Casimir bounds for a Heisenberg magnet on a graph of ten sites and ten bonds

Site i has spin sᵢ and spin vector Sᵢ (ħ = 1). Enclose the lowest eigenvalue E₀ of
  (a) H = S₁·S₂ + S₂·S₃ + S₃·S₄ + S₄·S₅ + S₄·S₆ + S₅·S₇ + S₆·S₈ + S₇·S₉ + S₈·S₉ + S₉·S₁₀, with all spins 1
  (b) H = 3S₁·S₂ + S₂·S₃ + 2S₃·S₄ + S₄·S₅ + S₄·S₆ + S₅·S₇ + S₆·S₈ + S₇·S₉ + S₈·S₉ + 3S₉·S₁₀, with spin 1/2 on sites 1, 5, 6 and 9; 1 on sites 2, 3, 4, 7, 8 and 10
  (c) H = 2S₁·S₂ + S₂·S₃ + 2S₃·S₄ + S₄·S₅ + S₄·S₆ + S₅·S₇ + S₆·S₈ + 2S₇·S₉ + 2S₈·S₉ + 3S₉·S₁₀, with all spins 1/2

Bounds are rounded outwards (lower ones down, upper ones up). Percentages come from the rounded numbers as printed.

(a) Giving each term its own lowest eigenvalue, E₀ ≥ −20. Larger blocks can do better, and the addition of angular momenta solves some of them.

If the spins of two groups of sites add up to p ≥ q, the scalar product of their spin vectors is at least −q(p + 1). Allowing stars (a site with some of its neighbours), write H as the sum of the left sides in
  S₅·S₇ ≥ −1·2 = −2
  S₆·S₈ ≥ −2
  S₂·(S₁ + S₃) ≥ −1·3 = −3
  S₄·(S₃ + S₅ + S₆) ≥ −1·4 = −4
  S₉·(S₇ + S₈ + S₁₀) ≥ −4
So E₀ ≥ −15.

For an upper bound, take the state with
  S₂ and S₁ + S₃ (spin 2) coupled to spin 1 up, with scalar product −3 and ⟨S₁ᶻ⟩ = ⟨S₃ᶻ⟩ = 3/4, ⟨S₂ᶻ⟩ = −1/2
  S₄ + S₇ + S₈ + S₁₀ (spin 4) and S₅ + S₆ + S₉ (spin 3) coupled to spin 1 down, with scalar product −15 and ⟨S₄ᶻ⟩ = ⟨S₇ᶻ⟩ = ⟨S₈ᶻ⟩ = ⟨S₁₀ᶻ⟩ = −5/8, ⟨S₅ᶻ⟩ = ⟨S₆ᶻ⟩ = ⟨S₉ᶻ⟩ = 1/2
In a group of sites at its largest spin p, Sᵢ acts as sᵢ/p times the group's spin, and an inner bond gives sᵢsⱼ. The moments follow from a rule: if spins p and q are coupled to total spin S with Sᶻ = S, the first has the mean z component [S(S+1) + p(p+1) − q(q+1)]/(2S + 2). A bond between separate factors of the state gives ⟨Sᵢᶻ⟩⟨Sⱼᶻ⟩. This gives ⟨H⟩ = −3/2 − 3/2 + (3/4)·(−5/8) − 5/4 − 5/4 − 5/4 − 5/4 − 5/4 − 5/4 − 5/4 = −391/32 ≤ −12.2187.

Hence −15 ≤ E₀ ≤ −12.2187, a gap of 23% of the trial energy's depth below the spectrum's mean (at 0).

(b) Term by term, E₀ ≥ −18.

Allowing stars, write H as the sum of the left sides in
  3S₁·S₂ ≥ −3·(1/2)·2 = −3
  S₅·S₇ ≥ −(1/2)·2 = −1
  S₆·S₈ ≥ −1
  2S₉·S₁₀ ≥ −2·(1/2)·2 = −2
  S₃·(S₂ + S₄) ≥ −3
  S₄·(S₃ + S₅ + S₆) ≥ −3
  S₉·(S₇ + S₈ + S₁₀) ≥ −(1/2)·4 = −2
The shared terms add up: 2 + 1 = 3 for S₉·S₁₀; 1 + 1 = 2 for S₃·S₄. So E₀ ≥ −15.

For an upper bound, take the state with
  S₁ and S₂ coupled to spin 1/2 up, with scalar product −1 and ⟨S₁ᶻ⟩ = −1/6, ⟨S₂ᶻ⟩ = 2/3
  S₁₀ and S₉ coupled to spin 1/2 up, with scalar product −1 and ⟨S₉ᶻ⟩ = −1/6, ⟨S₁₀ᶻ⟩ = 2/3
  S₆ and S₈ coupled to spin 1/2 up, with scalar product −1 and ⟨S₆ᶻ⟩ = −1/6, ⟨S₈ᶻ⟩ = 2/3
  S₇ and S₅ coupled to spin 1/2 up, with scalar product −1 and ⟨S₅ᶻ⟩ = −1/6, ⟨S₇ᶻ⟩ = 2/3
  the singlet S₃·S₄ = −2
This gives ⟨H⟩ = 3·(−1) + 2·(−2) − 1 − 1 + (2/3)·(−1/6) + (2/3)·(−1/6) + 3·(−1) = −110/9 ≤ −12.2222.

Hence −15 ≤ E₀ ≤ −12.2222, a gap of 23% of the trial energy's depth below the spectrum's mean (at 0). Numerically (uncertified) E₀ ≈ −13.6899, so the upper bound has 53% of the slack.

(c) Term by term, E₀ ≥ −12.

Allowing stars, write H as the sum of the left sides in
  S₁·S₂ ≥ −(1/2)·(3/2) = −3/4
  S₃·S₄ ≥ −3/4
  S₅·S₇ ≥ −3/4
  S₆·S₈ ≥ −3/4
  S₉·S₁₀ ≥ −3/4
  S₂·(S₁ + S₃) ≥ −1
  S₄·(S₃ + S₅ + S₆) ≥ −(1/2)·(5/2) = −5/4
  2S₉·(S₇ + S₈ + S₁₀) ≥ −2·(1/2)·(5/2) = −5/2
Here 1 + 1 = 2 for S₁·S₂, S₃·S₄; 1 + 2 = 3 for S₉·S₁₀. So E₀ ≥ −17/2 = −8.5.

For an upper bound, take 2a − b − c, where a = (1,2)(3,4)(5,7)(6,8)(9,10), b = (1,2)(3,4)(5,7)(6,10)(8,9), c = (1,2)(3,4)(5,10)(6,8)(7,9) are products of singlets (↑↓ − ↓↑)/√2. Between two of them, Sᵢ·Sⱼ is −3/4 or 3/4 times the overlap if their bonds link i to j in an odd or even number of steps, and otherwise 0. So
  ⟨a|H|a⟩ = (3/4)(−2 − 2 − 1 − 1 − 3) = −27/4
  ⟨a|b⟩ = −1/2, ⟨a|H|b⟩ = (−3/8)(−2 − 2 − 1 − 1 − 2 − 3) = 33/8
  ⟨a|c⟩ = −1/2, ⟨a|H|c⟩ = (−3/8)(−2 − 2 − 1 − 1 − 2 − 3) = 33/8
  ⟨b|H|b⟩ = (3/4)(−2 − 2 − 1 − 2) = −21/4
  ⟨b|c⟩ = 1/4, ⟨b|H|c⟩ = (3/16)(−2 − 2 − 1 − 1 − 2 − 2 − 3) = −39/16
  ⟨c|H|c⟩ = (3/4)(−2 − 2 − 1 − 2) = −21/4
and ⟨H⟩ = [4·(−27/4) − 4·(33/8) − 4·(33/8) − 21/4 + 2·(−39/16) − 21/4]/[4 − 4·(−1/2) − 4·(−1/2) + 1 + 2·(1/4) + 1] = −201/28 ≤ −7.1785.

Hence −8.5 ≤ E₀ ≤ −7.1785, a gap of 18% of the trial energy's depth below the spectrum's mean (at 0). Numerically E₀ ≈ −7.4470, so the lower bound has 80% of the slack.